C–H stretches of 2-chloroacrylonitrile with 4 quanta

In 2-chloroacrylonitrile (SMILES C=C(Cl)C#N), take 2 C–H bonds that share their C atom, and no other motion. With Δrᵢ a bond's extension and Morse parameters a = 1.9 Å⁻¹, let xᵢ = aᵢΔrᵢ ∈ ℝ, pᵢ = −i∂/∂xᵢ and yᵢ = 1 − exp(−xᵢ). Masses, angles and B3LYP/def2-SVP force constants, rounded, give in cm⁻¹

H = 65.5(p₁² + p₂²) − 4.93p₁p₂ + 39900y₁² + 39700y₂² − 100y₁y₂.

With eigenvalues E₀ ≤ E₁ ≤ … counted by multiplicity, enclose the cluster E₁₀ to E₁₄, in which the bonds share 4 quanta. All claims are about this model, not about experiment.

Bounds, including derived ones and the highest Ritz value, are rounded outwards (lower ones down, upper ones up), and the fraction paid for each cross term is rounded up. Percentages come from the printed numbers.

Uncoupled, the Morse levels are 3233.234(v + ½) − 65.5(v + ½)² for bond 1 and 3225.120(v + ½) − 65.5(v + ½)² for bond 2. In products of those states the cluster's diagonal energies are 14819.0 for |40⟩; 15203.4 for |31⟩; 15326.1 for |22⟩; 15187.2 for |13⟩; 14786.5 for |04⟩. Moving one quantum gives elements such as ⟨40|H|31⟩ = −106.3 and ⟨31|H|22⟩ = −130.7; for harmonic bonds 1 and 2 with a single quantum it would be −2.465·24.65 − 50/24.65 = −62.8, where 24.65 is the geometric mean of √(39900/65.5) and √(39700/65.5). The eigenvalues of this block are the usual local-mode estimate, and are not bounds.

To count levels, pay for each cross term out of its two squares (2|ab| ≤ a² + b²). That leaves 0.962 of the pᵢ² terms and 0.998 of the yᵢ² terms, so H is at least a sum of Morse oscillators with levels 3168.034(v + ½) − 63.011(v + ½)² for bond 1 and 3160.085(v + ½) − 63.011(v + ½)² for bond 2. It gives E₁₀ ≥ 14512.6, which is 242 too low. But it has just 15 states with at most 4 quanta, and the lowest of the others, |05⟩, proves E₁₅ ≥ 17042.6.

That is 1582 above the highest Ritz value in those 15 products, 15461.05, so Temple's inequality, with that Ritz vector's variance, gives E₁₄ ≥ 15446.56. For the other levels it would divide by spacings inside the cluster. Lehmann's method needs only the outer gap: if (H − λ)(H − 17042.6) is negative on a j-dimensional space, then E_(15−j) > λ. The table gives the distance between Lehmann's and Ritz's bounds before rounding (but with their floating-point margins), for three levels and for the widest in the cluster, which is also given relative to the cluster's spread of 702.

quanta in the basis | functions | E₀ | E₁₀ | E₁₄ | widest | widest/spread | time
≤ 4 | 15 | 0.00011 | 6.8 | 14 | 15 | 2.1% | 20 ms
≤ 6 | 28 | 1.9×10⁻⁶ | 1.3 | 0.77 | 2.8 | 0.40% | 20 ms
≤ 8 | 45 | 4.5×10⁻⁷ | 0.034 | 0.022 | 0.052 | 0.0074% | 30 ms
≤ 10 | 66 | 5.0×10⁻⁷ | 0.0014 | 0.00085 | 0.0016 | 0.00023% | 40 ms

The best enclosures are 3195.86580 ≤ E₀ ≤ 3195.86581 and the following. The last column is the Ritz state's weight on products with all quanta in one bond, uncertified.

level | enclosure | block's eigenvalue | which is | weight
E₁₀ | [14754.6885, 14754.6900] | 14756.89 | too high | 0.92
E₁₁ | [14786.4821, 14786.4837] | 14788.73 | too high | 0.92
E₁₂ | [15085.3068, 15085.3085] | 15088.51 | too high | 0.09
E₁₃ | [15225.6122, 15225.6137] | 15228.78 | too high | 0.06
E₁₄ | [15456.6298, 15456.6308] | 15459.27 | too high | 0.01

The same calculation encloses the lower clusters. The lowest 2 levels of a cluster span [118.29, 118.30] with 1 quantum, [71.554, 71.555] with 2, [35.699, 35.700] with 3 and [31.792, 31.796] with 4. So for these C–H bonds the span provably shrinks from 1 to 4 quanta.

Gaps and ratios use the printed bounds unless stated. Intermediate decimals and uncertified values are each rounded from full precision.